A two-dimensional donor with Rashba coupling, in a Zeeman field

In effective atomic units, H = ½p² + 2(σ_xp_y − σ_yp_x) − ½σ_z − 1/r, with Pauli matrices σ. Enclose E, the lowest level with J_z = L_z + σ_z/2 = 3/2, in the 2D continuum.

Bounds, including intermediate ones, are rounded outwards (lower ones down, upper ones up), and each ε up to which W ≥ 0 is proved is rounded down. Gaps and percentages come from the printed numbers.

Without the attraction, H₀ has the lowest band ½p² − √((2p_y)² + (2p_x)² + 0.5²). At its minimum the spin makes an angle with the field whose cosine is 0.125, and the energy is E₀ = −2²/2 − 0.5²/8 = −65/32.

Absorbing the coupling into a matrix gauge field costs at most (4 + 4)/2, so the diamagnetic inequality gives E ≥ −2 − 4 − 0.5 = −6.5. Giving 0.125p² to the attraction puts its lowest level in this sector, n = 3/2, at −(2/9)/0.25. Then the band of H₀ − 0.125p² starts at −2²/1.5 − 0.75·0.5²/8 ≥ −2.6902. Together, E ≥ −3.5791. From above, the trial function r e^(−λr) with n, m, spin = 3/2, 1, ↑ has ⟨H⟩ = 0.5λ² − (2/3)λ − 0.5, and λ = 0.67 gives E ≤ −0.7222.

To prove E ≥ ε, show that H − ε has no negative eigenvalue. For a share t of the kinetic energy, write H − ε = [t(p² + λ²)/2 − 1/r] + W. The bracket is diagonal in the Sturmians, which are Coulomb functions with the common exponent λ and ⟨1/r⟩ = 1. Its entries are tλn − 1, with n = radial nodes + |m| + ½, so only the first few are negative. If W ≥ 0, then W ≥ WP(PWP)⁻¹PW for any projector P (Aronszajn), and with P on a few Sturmians that leaves a finite matrix. For one function φ, with w = ⟨s, Wφ⟩ on each Sturmian s, the determinant changes sign, so that one negative eigenvalue is lifted, if ⟨φ, Wφ⟩ + Σw²/(tλn − 1) < 0. Sturmians left out of a table have w = 0.

Take t = 0.215, λ = 2.5 and ε = −3.25. Then the band of H₀ − 0.1075p² starts at −2²/1.57 − 0.785·0.5²/8 ≥ −2.57231. That is at least ε + tλ²/2 = −2.578125, so W ≥ 0. For the single Sturmian φ with n, m, spin = 3/2, 1, ↑,
  Wφ = [2.94375/r + 0.125 + 2(σ_xp_y − σ_yp_x) − ½σ_z]φ.
The table has each operator's element between s and φ at λ = 1. By scaling, w is their sum with the weights 0.125/2.5 = 0.05, 2 and −0.5/2.5 = −0.2, plus 2.94375 for s = φ.
s (n, m, spin) | overlap | σ_xp_y − σ_yp_x | σ_z | w | tλn − 1 | w²/(tλn − 1)
3/2, 1, ↑ | 3/2 | 0 | 3/2 | 2.719 | −0.19375 | −38.16
5/2, 1, ↑ | −√3/2 | 0 | −√3/2 | 0.1299 | 0.34375 | 0.04909
5/2, 2, ↓ | 0 | √3 | 0 | 3.464 | 0.34375 | 34.91
The last column and ⟨φ, Wφ⟩ = 2.719 add up to −0.48 < 0. That lifts the bracket's only negative entry, so E ≥ −3.25.

A mixture φ = Σ c·s does better, at t = 0.19, λ = 2.5 and ε = −3.14. Then the band of H₀ − 0.095p² starts at −2²/1.62 − 0.81·0.5²/8 ≥ −2.49445. That covers ε + tλ²/2 = −2.54625. With ⟨X⟩ for ⟨s, Xφ⟩ at λ = 2.5,
  w = ⟨s, Wφ⟩ = 2.025·n·c + 0.015⟨1⟩ + 2⟨σ_xp_y − σ_yp_x⟩ − 0.5⟨σ_z⟩.
s (n, m, spin) | c | ⟨1⟩ | ⟨σ_xp_y − σ_yp_x⟩ | ⟨σ_z⟩ | w | tλn − 1 | w²/(tλn − 1)
3/2, 1, ↑ | 20 | 12.35 | −19.05 | 12.35 | 16.66 | −0.2875 | −965.4
5/2, 1, ↑ | −1 | −7.928 | 0 | −7.928 | −1.217 | 0.1875 | 7.899
5/2, 2, ↓ | −11 | −11.000 | 34.641 | 11.000 | 7.930 | 0.1875 | 335.4
7/2, 1, ↑ | 0 | 0.5657 | 7.778 | 0.5657 | 15.28 | 0.6625 | 352.4
7/2, 2, ↓ | 0 | 4.919 | −2.236 | −4.919 | −1.939 | 0.6625 | 5.675
Here Σ cw = 247.2 and the last column sums to −264.0. Their total is negative, so E ≥ −3.14.

Now P takes all Sturmians with n ≤ N. The upper bound is Rayleigh–Ritz's in the same shells, with its own λ, and both are checked in interval arithmetic.
N | functions | λ | t | lower | upper | gap/binding | seconds, given λ
3/2 | 1 | 2.6 | 0.21 | −3.27 | −0.7 | 2.7 | 0.009
5/2 | 3 | 2.5 | 0.192 | −3.11 | −2.78 | 0.34 | 0.01
7/2 | 5 | 2.5 | 0.182 | −3.044 | −2.908 | 0.14 | 0.01
11/2 | 9 | 2.5 | 0.175 | −3.0032 | −2.9870 | 0.017 | 0.01
15/2 | 13 | 2.5 | 0.175 | −2.99754 | −2.9957 | 0.0019 | 0.01
21/2 | 19 | 2.5 | 0.174 | −2.996941 | −2.996893 | 5.0e-5 | 0.01
29/2 | 27 | 2.5 | 0.174 | −2.99692232 | −2.99692193 | 4.0e-7 | 0.01
λ and t are only roughly tuned in each row, so a row can do worse than an earlier bound. The binding energy obeys 0.96567193 ≤ E₀ − E ≤ 0.96567232, and relative gaps use its lower end. The earlier lower bounds fall short of the best upper one by 363% (diamagnetic inequality), 60% (shared kinetic energy), 26% (one-function projection) and 15% (mixture).

Perturbation theory from −2/9 adds −0.5 at first order, and −8 (|m| = 2) at second order. Its total, −8.72, is below the best lower bound by 593% of the binding energy.

At N = 21/2 and λ = 2.5, a small t leaves more Sturmians with tλn < 1, and a large t makes W ≥ 0 fail sooner:
t | 1/(tλ) | W ≥ 0 is proved up to ε = | lower
0.02 | 20.0 | −2.1340 | none found
0.04 | 10.0 | −2.2384 | −2.9995
0.1 | 4.00 | −2.5629 | −2.99704
0.174 | 2.30 | −2.9909 | −2.996941
0.34 | 1.18 | −4.1135 | −4.12

The best Ritz function's moments (uncertified), with the first trial's in brackets, are ⟨1/r⟩ ≈ 1.23 (0.447), ⟨r⟩ ≈ 1.01 (2.99), ⟨σ_xp_y − σ_yp_x⟩ ≈ −2.30 (0) and ⟨σ_z⟩ ≈ 0.169 (1.00). The weights of abs(m) = 1 and 2 are 0.5847 and 0.4153.

Other levels, bounded the same way:
sector | level | lower | upper | level − E ≥ | ≤
J_z = 1/2 | 1 | −5.22702 | −5.22701 | −2.23010 | −2.23008
J_z = −1/2 | 1 | −4.89578 | −4.89577 | −1.89886 | −1.89884
J_z = −3/2 | 1 | −2.94075 | −2.94066 | 0.05617 | 0.05627

The sector's lowest level of H + gσ_z is concave in g, and its slope is the mean ⟨σ_z⟩. So the chords between lower bounds at ±g and E ≤ −2.99692193 enclose that mean.
g | lower at g | lower at −g | mean ≥ | ≤
0.1 | −2.98110136 | −3.01498114 | 0.158 | 0.181
0.01 | −2.99523939 | −2.99862767 | 0.1682 | 0.1706
0.002 | −2.99658398 | −2.99726161 | 0.16897 | 0.16984